Two-electron density-matrix bounds for the formamidinium ion (H₂NCHNH₂⁺), (10e, 10o)

The model geometry is planar C2v, with these bond lengths in Å: each C–N 1.31; N1–H1, N2–H4 1.01; N1–H2, N2–H5 1.01; C–H3 1.09. Angles: N2–C–N1 126°, H1–N1–C 120°, H2–N1–C 123°. Dihedral: N2–C–N1–H1 180°. H is the Coulomb Hamiltonian of 10 electrons in the 10 natural orbitals of a ¹A₁ CASSCF/def2-SVP solution, with 7 inner orbitals (4 a₁, 1 b₁, 2 b₂) kept full. This finite model is defined by its integrals in double precision, and its lower bounds say nothing about the continuum.

Orbitals (C2v labels; main atomic weights):
1 (a₁): σ(C–N); N 2p 43%, C 2p 21%, C 2s 19%
2 (b₂): σ(C–N); C 2p 33%, N 2p 29%, N 2s 26%
3 (a₁): σ(N1–H1, N2–H4); N 2p 49%, H1/H4 1s 33%
4 (b₂): σ(C–N, N–H); N 2p 62%, H1/H4 1s 26%
5 (a₂): nonbonding π; N 2p 99%
6 (b₁): π*(C–N); C 2p 52%, N 2p 34%, non-valence 14%
7 (b₂): σ*(N1–H1, N2–H4); H1/H4 1s 58%, N 2p 23%
8 (a₁): σ*(C–N, N–H); H1/H4 1s 27%, N 2s 23%, C 2s 22%
9 (a₁): σ*(C–N, N–H); N 2p 34%, H1/H4 1s 32%
10 (b₂): σ*(C–N); C 2p 51%, N 2p 29%

The determinant Φ with occupations |2222200000⟩ lies at −149.3592 hartree. E is H's lowest singlet eigenvalue, in millihartree (mEh) from there, and −E will be called the correlation energy. How closely does each positivity condition bound E, and what does it forbid?

Energy bounds are rounded outwards (lower ones down, upper ones up). The gaps and percentages that follow come from the printed numbers, and are rounded down where marked ≥.

⟨H⟩ is linear in the one- and two-electron density matrices (the moments), so its minimum under conditions that every state obeys is a lower bound, here certified in interval arithmetic. The minimizing moments are called the optimum. With annihilators a, occupations n = a†a and their total N, ⟨B†B⟩ ≥ 0 for any linear combination B of monomials aa (D), a†a† (Q) or a†a (G). For aaa (T1) or a†aa (T2), the three-electron terms cancel in ⟨B†B + BB†⟩ ≥ 0. The moments are spin-invariant, and obey the sum rules ⟨X(N − 10)⟩ = ⟨XS_z⟩ = 0 for X = 1 or a†a. So the 10 electrons form 15 singlet and 30 triplet pairs, as do the 10 holes. The 803 distinct moments fill blocks of these sizes.
operators | A₁ | A₂ | B₁ | B₂
D, Q, spin 0 | 22 | 8 | 8 | 17
D, Q, spin 1 | 12 | 8 | 8 | 17
G, spin 0 | 34 | 16 | 16 | 34
G, spin 1 | 34 | 16 | 16 | 34
T1, spin 1/2 | 100 | 65 | 65 | 100
T1, spin 3/2 | 32 | 28 | 28 | 32
T2, spin 1/2 | 304 | 196 | 196 | 304
T2, spin 3/2 | 132 | 93 | 93 | 132

H couples Φ by V = 125 mEh to a function with occupations |2222020000⟩ that lies Δ = 1046 above it, so those two alone reach about Δ/2 − √(V² + Δ²/4) = −15. Full CI (5,048 ¹A₁ functions) gives a state Ψ with the leading weights |2222200000⟩ 0.953, |2222020000⟩ 0.0091, |2211201010⟩ 0.0033, |2221110010⟩ 0.0033, |2122110100⟩ 0.0027, |2212111000⟩ 0.0020 and occupations 1.988, 1.985, 1.982, 1.980, 1.970, 0.030, 0.018, 0.018, 0.017, 0.012. Ψ proves E ≤ −107.885 and is numerically exact, so a lower bound's gap to that is its own slack. Among cheaper upper bounds, CISD (110 functions) gives −103.4, CISDT (550 functions) gives −103.7 and CISDTQ (1,740 functions) gives −107.806.

In the ladder, Pauli caps each spin orbital at one electron. An eigenvalue is the least value of a condition's mean square over B with coefficients of norm 1, and the last column has those below −10⁻⁵ of the next two conditions, at each optimum.
conditions | E ≥ | gap | gap over −E | seconds | eigenvalues
D | −10548 | 10440.115 | 9677% | 0.4 | Q −4.0, G −20
D+Pauli | −7287 | 7179.115 | 6654% | 0.4 | Q −1.0, G −8.0
DQ | −1944 | 1836.115 | 1702% | 0.5 | G −4.0, T1 −0.50
DG | −122.91 | 15.025 | 14% | 0.7 | Q −0.028, T1 −0.026
DQG | −118.78 | 10.895 | 10% | 0.7 | T1 −0.0050, T2 −0.0072
DQG+T1 | −111.13 | 3.245 | 3.0% | 1.3 | T2 −0.0018
DQG+T2 | −108.176 | 0.291 | 0.27% | 9.0 | –
DQG+T1+T2 | −108.176 | 0.291 | 0.27% | 10 | –

D alone lets orbital 2 [σ(C–N)] hold 4.11 electrons, and Pauli closes 31% of the D gap.

The D+Pauli optimum violates Q, for example on orbital 3 [σ(N1–H1, N2–H4)]. For B = a†₃↑a†₃↓, B†B = (1−n₃↑)(1−n₃↓) = 1 − n₃↑ − n₃↓ + n₃↑n₃↓ has the mean 0.003 in Ψ, but −0.821 in that optimum. In all, Q closes 74% of the D+Pauli gap. Imposing this inequality alone gives E ≥ −7252, or 0.7% of the gain from Q.

The DQ optimum violates G, for example on orbitals 5 [nonbonding π] and 6 [π*(C–N)]. Take B₁ = a†₆↑a₅↓ and B₂ = a†₅↑a₆↓.
rounded mean of | Ψ | DQ
B₁†B₁ = n₅↓(1−n₆↑) = n₅↓ − n₅↓n₆↑ | 0.980 | −0.500
B₂†B₂ = (1−n₅↑)n₆↓ = n₆↓ − n₅↑n₆↓ | 0.010 | −0.500
B₁†B₂ = a†₅↓a₆↑a†₅↑a₆↓ = −a†₅↑a†₅↓a₆↓a₆↑ | 0.096 | 1.496
The last column's −0.500 for B₁ is already impossible, and the cross term makes it worse. For B = B₁ − B₂, ⟨B†B⟩ = −0.500 − 0.500 − 2×1.496 = −3.992, against 0.798 in Ψ. In all, G closes 99.4% of the DQ gap. Imposing this 2×2 block alone gives E ≥ −1802, or 7.8% of the gain from G. All of G on these 2 orbitals gives E ≥ −1730, or 12% of that gain.

The DG optimum violates Q, for example on orbitals 2 [σ(C–N)], 5 [nonbonding π] and 6 [π*(C–N)]. Take B₁ = a†₆↑a†₆↓, B₂ = a†₅↑a†₅↓ and B₃ = a†₂↑a†₂↓.
rounded mean of | Ψ | DG
B₁†B₁ = (1−n₆↑)(1−n₆↓) = 1 − n₆↑ − n₆↓ + n₆↑n₆↓ | 0.979 | 0.979
B₂†B₂ = (1−n₅↑)(1−n₅↓) = 1 − n₅↑ − n₅↓ + n₅↑n₅↓ | 0.010 | 0.010
B₃†B₃ = (1−n₂↑)(1−n₂↓) = 1 − n₂↑ − n₂↓ + n₂↑n₂↓ | 0.002 | 0.002
B₁†B₂ = a₆↓a₆↑a†₅↑a†₅↓ = a†₅↑a†₅↓a₆↓a₆↑ | −0.096 | −0.103
B₁†B₃ = a₆↓a₆↑a†₂↑a†₂↓ = a†₂↑a†₂↓a₆↓a₆↑ | −0.005 | −0.028
B₂†B₃ = a₅↓a₅↑a†₂↑a†₂↓ = a†₂↑a†₂↓a₅↓a₅↑ | 0.001 | −0.006
For B = B₁ + 5B₂ + 4B₃, the last column gives ⟨B†B⟩ = 0.979 + 25×0.010 + 16×0.002 − 10×0.103 − 8×0.028 − 40×0.006 = −0.233, against 0.301 in Ψ. In all, Q closes 27% of the DG gap. Imposing this 3×3 block alone gives E ≥ −122.62, or 7.0% of the gain from Q. All of Q on these 3 orbitals gives E ≥ −122.62, or 7.0% of that gain.

The DQG optimum violates T1, for example on orbitals 3 [σ(N1–H1, N2–H4)], 5 [nonbonding π], 6 [π*(C–N)] and 7 [σ*(N1–H1, N2–H4)]. Take B₁ = a₇↑a₅↓a₅↑ and B₂ = a₆↑a₅↑a₃↓ (braces are anticommutators).
rounded mean of | Ψ | DQG
{B₁†, B₁} = n₅↑n₅↓n₇↑ + (1−n₅↑)(1−n₅↓)(1−n₇↑) = 1 − n₅↑ − n₅↓ − n₇↑ + n₅↑n₅↓ + n₅↑n₇↑ + n₅↓n₇↑ | 0.0174 | 0.0148
{B₂†, B₂} = n₃↓n₅↑n₆↑ + (1−n₃↓)(1−n₅↑)(1−n₆↑) | 0.0006 | −0.0003
{B₁†, B₂} = −[n₅↑ + (1−n₅↑)]a†₅↓a†₇↑a₆↑a₃↓ = −a†₅↓a†₇↑a₆↑a₃↓ | −0.0021 | −0.0038
The last column's −0.0003 for B₂ is already impossible, and the cross term makes it worse. For B = B₁ + 3B₂, ⟨B†B + BB†⟩ = 0.0148 − 9×0.0003 − 6×0.0038 = −0.0107, against 0.0102 in Ψ. In all, T1 closes 70% of the DQG gap. Imposing this 2×2 block alone gives E ≥ −118.74, or 0.5% of the gain from T1. All of T1 on these 4 orbitals gives E ≥ −118.69, or 1.2% of that gain.

The DQG optimum violates T2, for example on orbitals 2 [σ(C–N)], 5 [nonbonding π], 6 [π*(C–N)] and 8 [σ*(C–N, N–H)]. Take B₁ = a†₂↓a₅↓a₅↑ and B₂ = a†₈↑a₆↑a₅↑.
rounded mean of | Ψ | DQG
{B₁†, B₁} = (1−n₂↓)n₅↑n₅↓ + n₂↓(1−n₅↑)(1−n₅↓) = n₂↓ − n₂↓n₅↑ − n₂↓n₅↓ + n₅↑n₅↓ | 0.0154 | 0.0155
{B₂†, B₂} = n₅↑n₆↑(1−n₈↑) + (1−n₅↑)(1−n₆↑)n₈↑ | 0.0008 | −0.0003
{B₁†, B₂} = [n₅↑ + (1−n₅↑)]a†₅↓a†₈↑a₆↑a₂↓ = a†₅↓a†₈↑a₆↑a₂↓ | −0.0020 | −0.0044
The last column's −0.0003 for B₂ is already impossible, and the cross term makes it worse. For B = B₁ + 3B₂, ⟨B†B + BB†⟩ = 0.0155 − 9×0.0003 − 6×0.0044 = −0.0136, against 0.0106 in Ψ. In all, T2 closes 97% of the DQG gap. Imposing this 2×2 block alone gives E ≥ −118.67, or 1.0% of the gain from T2. All of T2 on these 4 orbitals gives E ≥ −118.08, or 6.6% of that gain.

T2 closes 91% of the DQG+T1 gap. Its eigenvalue −0.0018 at that optimum belongs to B = 0.23 a†₆↑a₈↑a₅↑ − 0.22 a†₃↓a₄↓a₃↑ + 0.19 n₇↑a₄↑ − 0.18 a†₉↑a₈↑a₄↑ − 0.17 a†₇↑a₈↑a₃↑ + …

The optima's moments, here and above, are uncertified. In this selection, n with no arrow counts both spins, and S is an orbital's spin.
rounded mean of | Ψ | DQG+T1+T2 | DQG+T1 | DQG | DQ
n₁ | 1.988 | 1.988 | 1.987 | 1.984 | 1.000
n₂ | 1.985 | 1.985 | 1.985 | 1.983 | 1.000
n₃ | 1.982 | 1.982 | 1.982 | 1.980 | 1.000
n₄ | 1.980 | 1.980 | 1.977 | 1.979 | 1.000
n₅ | 1.970 | 1.969 | 1.968 | 1.964 | 1.000
n₆ | 0.030 | 0.031 | 0.032 | 0.036 | 1.000
n₇ | 0.018 | 0.018 | 0.019 | 0.021 | 1.000
n₈ | 0.018 | 0.018 | 0.020 | 0.019 | 1.000
n₉ | 0.017 | 0.017 | 0.017 | 0.019 | 1.000
n₁₀ | 0.012 | 0.012 | 0.012 | 0.015 | 1.000
a†₆↑a†₆↓a₅↓a₅↑ | −0.096 | −0.097 | −0.097 | −0.101 | −1.496
a†₇↑a†₇↓a₃↓a₃↑ | −0.039 | −0.039 | −0.038 | −0.037 | 0.014
a†₇↑a†₇↓a₄↓a₄↑ | −0.033 | −0.033 | −0.037 | −0.041 | −0.030
S₅·S₆ | −0.007 | −0.007 | −0.007 | −0.008 | 1.500

So −108.176 ≤ E ≤ −107.885. CISD provably holds at least 103.4/118.78 ≥ 87.0% of the correlation energy by DQG, and 103.4/108.176 ≥ 95.5% by DQG+T1+T2.